Handy–Bessis bounds for a symmetric top in the potential −5 cos²θ − 12 cos⁶θ, with M = 1 and K = 2

A symmetric top, whose axis is at an angle θ to a field, has H = J² + V with V = −5 cos²θ − 12 cos⁶θ. Energies are in units of the rotational constant B, and leave out the constant (A − B)K². The angular momentum is M = 1 about the field and K = 2 about the axis, and J is not truncated. Bound the lowest level of this sector, E₀.

Bounds, including derived ones, are rounded outwards (lower ones down, upper ones up). Widths and widening factors come from the printed numbers, and keep two significant digits.

Let z = cos θ, with a prime for d/dz. The lowest state has no node, so μₜ = ∫zᵗ Gψ dz, with G = (1 − z)^(1/2) (1 + z)^(3/2), are the moments of a positive measure. For a test function Gh, (H − E)Gh = GR with
  R = (z² − 1)h″ + (6z − 2)h′ + (−12z⁶ − 5z² + 6 − E)h.
At E = E₀, ∫GRψ dz = 0. Taking h = zᵗ gives
  −12μₜ₊₆ − 5μₜ₊₂ + [(t + 2)(t + 3) − E]μₜ − 2tμₜ₋₁ − t(t − 1)μₜ₋₂ = 0
With μ₀ = 1, in terms of E, μ₁, μ₂, μ₃, μ₄ and μ₅,
  μ₆ = (6 − E − 5μ₂)/12
  μ₇ = (−2 + 12μ₁ − Eμ₁ − 5μ₃)/12
  μ₈ = (−2 − 4μ₁ + 20μ₂ − Eμ₂ − 5μ₄)/12
  μ₉ = (−6μ₁ − 6μ₂ + 30μ₃ − Eμ₃ − 5μ₅)/12

Their Hankel matrix must be positive, also when weighted by 1 − z². For instance,
  μ₄μ₆ − μ₅² = (6μ₄ − Eμ₄ − 5μ₂μ₄ − 12μ₅²)/12 ≥ 0
Where that fails, some h has R > 0, which the integral above forbids at E₀. At E = 0.5,
  h = z⁴ + 0.38
  h′ = 4z³
  h″ = 12z²
  R = −12z¹⁰ − 9.56z⁶ + 41.5z⁴ − 8z³ − 13.9z² + 2.09
R is positive for −1 < z < 1, with minimum 0.034 at z ≈ 0.522. As h > 0 too, the local energy E + R/h exceeds E, and E₀ > 0.5 (Barta).
At E = 2.7,
  h = z⁸ − 0.5z⁶ + 0.4z⁵ + 0.7z⁴ + 0.2z³ + 0.6z² + 0.44z + 0.66
  h′ = 8z⁷ − 3z⁵ + 2z⁴ + 2.8z³ + 0.6z² + 1.2z + 0.44
  h″ = 56z⁶ − 15z⁴ + 8z³ + 8.4z² + 1.2z + 1.2
  R = −12z¹⁴ + 6z¹² − 4.8z¹¹ − 13.4z¹⁰ − 2.4z⁹ + 102.6z⁸ − 23.28z⁷ − 102.07z⁶ + 26.32z⁵ + 35.51z⁴ − 10.34z³ − 2.52z² + 0.492z + 0.098
R is positive for −1 < z < 1, with minimum 0.0051 at z ≈ 0.754. Also h > 0, so E₀ > 2.7.
At E = 5,
  h = −z² − z − 2
  h′ = −2z − 1
  h″ = −2
  R = 12z⁸ + 12z⁷ + 24z⁶ + 5z⁴ + 5z³ − 5z² − 3z + 2
R is positive for −1 < z < 1, with minimum 0.55 at z ≈ 0.431. Here h < 0, so the local energy E + R/h is below E, and E₀ < 5.
At E = 2.85,
  h = −z⁸ − 2z⁷ + z⁶ − 0.5z⁵ − 1.4z⁴ − 1.2z³ − 1.4z² − 1.46z − 1.806
  h′ = −8z⁷ − 14z⁶ + 6z⁵ − 2.5z⁴ − 5.6z³ − 3.6z² − 2.8z − 1.46
  h″ = −56z⁶ − 84z⁵ + 30z⁴ − 10z³ − 16.8z² − 7.2z − 2.8
  R = 12z¹⁴ + 24z¹³ − 12z¹² + 6z¹¹ + 21.8z¹⁰ + 24.4z⁹ − 95.35z⁸ − 138.28z⁷ + 181.822z⁶ + 51.425z⁵ − 72.81z⁴ − 4.08z³ + 9.02z² − 0.559z + 0.0311
R is positive for −1 < z < 1, with minimum 0.0048 at z ≈ 0.532. Here h changes sign at z ≈ −0.943. Kept only where h < 0, so that hR < 0, the test function is a trial state of energy below E, so E₀ < 2.85.
The table has the best bounds found as more moments are used, each with an exactly checked h. Diagonalization guides the search for E. The interval's width is relative to the first excitation energy in this sector, E₁ − E₀ ≈ 6.12.

moments up to | matrix size | E₀ | width | seconds
z⁶ | 4 | [−11.1, 6.1] | 2.8 | 0.04
z⁸ | 5 | [−2.6, 4.7] | 1.2 | 0.04
z¹⁰ | 6 | [1.1, 3.7] | 0.42 | 0.04
z¹² | 7 | [2.45, 3.02] | 0.093 | 0.05
z¹⁴ | 8 | [2.73, 2.829] | 0.016 | 0.06
z¹⁶ | 9 | [2.778, 2.794] | 0.0026 | 0.08
z²⁰ | 11 | [2.78652, 2.78674] | 3.6×10⁻⁵ | 0.1
z²⁴ | 13 | [2.7866353, 2.7866376] | 3.8×10⁻⁷ | 0.2
z²⁸ | 15 | [2.78663643, 2.78663646] | 4.9×10⁻⁹ | 0.2

With moments up to z¹²: leaving out the matrix weighted by 1 − z² widens the interval to [−194.4, 3.06], by a factor of 350.

E₀ is concave in the coefficient of z² in V, with slope ⟨z²⟩. The same method gives E₀ ≥ 2.5024347 at −5.6 and E₀ ≥ 3.0636797 at −4.4. The chords to E₀ ≤ 2.78663646 at −5 put ⟨z²⟩ in [0.461, 0.474], and diagonalization gives 0.468.

Perturbation theory about the free top multiplies its lowest state by 1 + h₁ + h₂ + …, with
  h₁ = (740z + 885z² + 150z³ + 270z⁴ + 72z⁵ + 300z⁶)/1650
Its partial sums, of the terms as rounded, compare with the best bounds on E₀ as follows.

order | energy term | sum | (sum − nearer bound)/(E₁ − E₀)
0 and 1 | 133/33 ≈ 4.0303 | 4.0303 | 0.20
2 | ≈ −0.8272 | 3.2031 | 0.068
3 | ≈ −0.3668 | 2.8363 | 0.0081
4 | ≈ −0.1041 | 2.7322 | −0.0089
5 | ≈ 0.0099 | 2.7421 | −0.0073
6 | ≈ 0.0326 | 2.7747 | −0.0020

Let E* be the lowest level for M = 2. With test functions (1 + z)² h,
  R = (z² − 1)h″ + (6z − 4)h′ + (−12z⁶ − 5z² + 6 − E)h
  −12μₜ₊₆ − 5μₜ₊₂ + [(t + 2)(t + 3) − E]μₜ − 4tμₜ₋₁ − t(t − 1)μₜ₋₂ = 0
  μ₆ = (6 − E − 5μ₂)/12
  μ₇ = (−4 + 12μ₁ − Eμ₁ − 5μ₃)/12
  μ₈ = (−2 − 8μ₁ + 20μ₂ − Eμ₂ − 5μ₄)/12
At E = −3,
  h = z⁶ − 2z⁵ + 1.7z⁴ − 0.7z³ + 0.4z² − 0.158z + 0.093
  h′ = 6z⁵ − 10z⁴ + 6.8z³ − 2.1z² + 0.8z − 0.158
  h″ = 30z⁴ − 40z³ + 20.4z² − 4.2z + 0.8
  R = −12z¹² + 24z¹¹ − 20.4z¹⁰ + 8.4z⁹ − 9.8z⁸ + 11.896z⁷ + 65.384z⁶ − 138.5z⁵ + 84.5z⁴ − 9.51z³ − 3.265z² − 1.37z + 0.669
R is positive for −1 < z < 1, with minimum 0.0021 at z ≈ 0.835. Also h > 0, so E* > −3.
At E = −2.5,
  h = −z⁶ − 5z⁵ + 10z⁴ − 8z³ + 2.4z² − 1.4z + 0.06
  h′ = −6z⁵ − 25z⁴ + 40z³ − 24z² + 4.8z − 1.4
  h″ = −30z⁴ − 100z³ + 120z² − 48z + 4.8
  R = 12z¹² + 60z¹¹ − 120z¹⁰ + 96z⁹ − 23.8z⁸ + 41.8z⁷ − 125.22z⁶ − 228.5z⁵ + 563z⁴ − 313z³ + 29.7z² + 8.5z + 1.31
R is positive for −1 < z < 1, with minimum 0.034 at z ≈ 0.918. Here h changes sign at z ≈ 0.0460, so E* < −2.5.
Moments up to z²⁸ put E* in [−2.80387880, −2.80387878], and E* − E₀ in [−5.59051526, −5.59051521].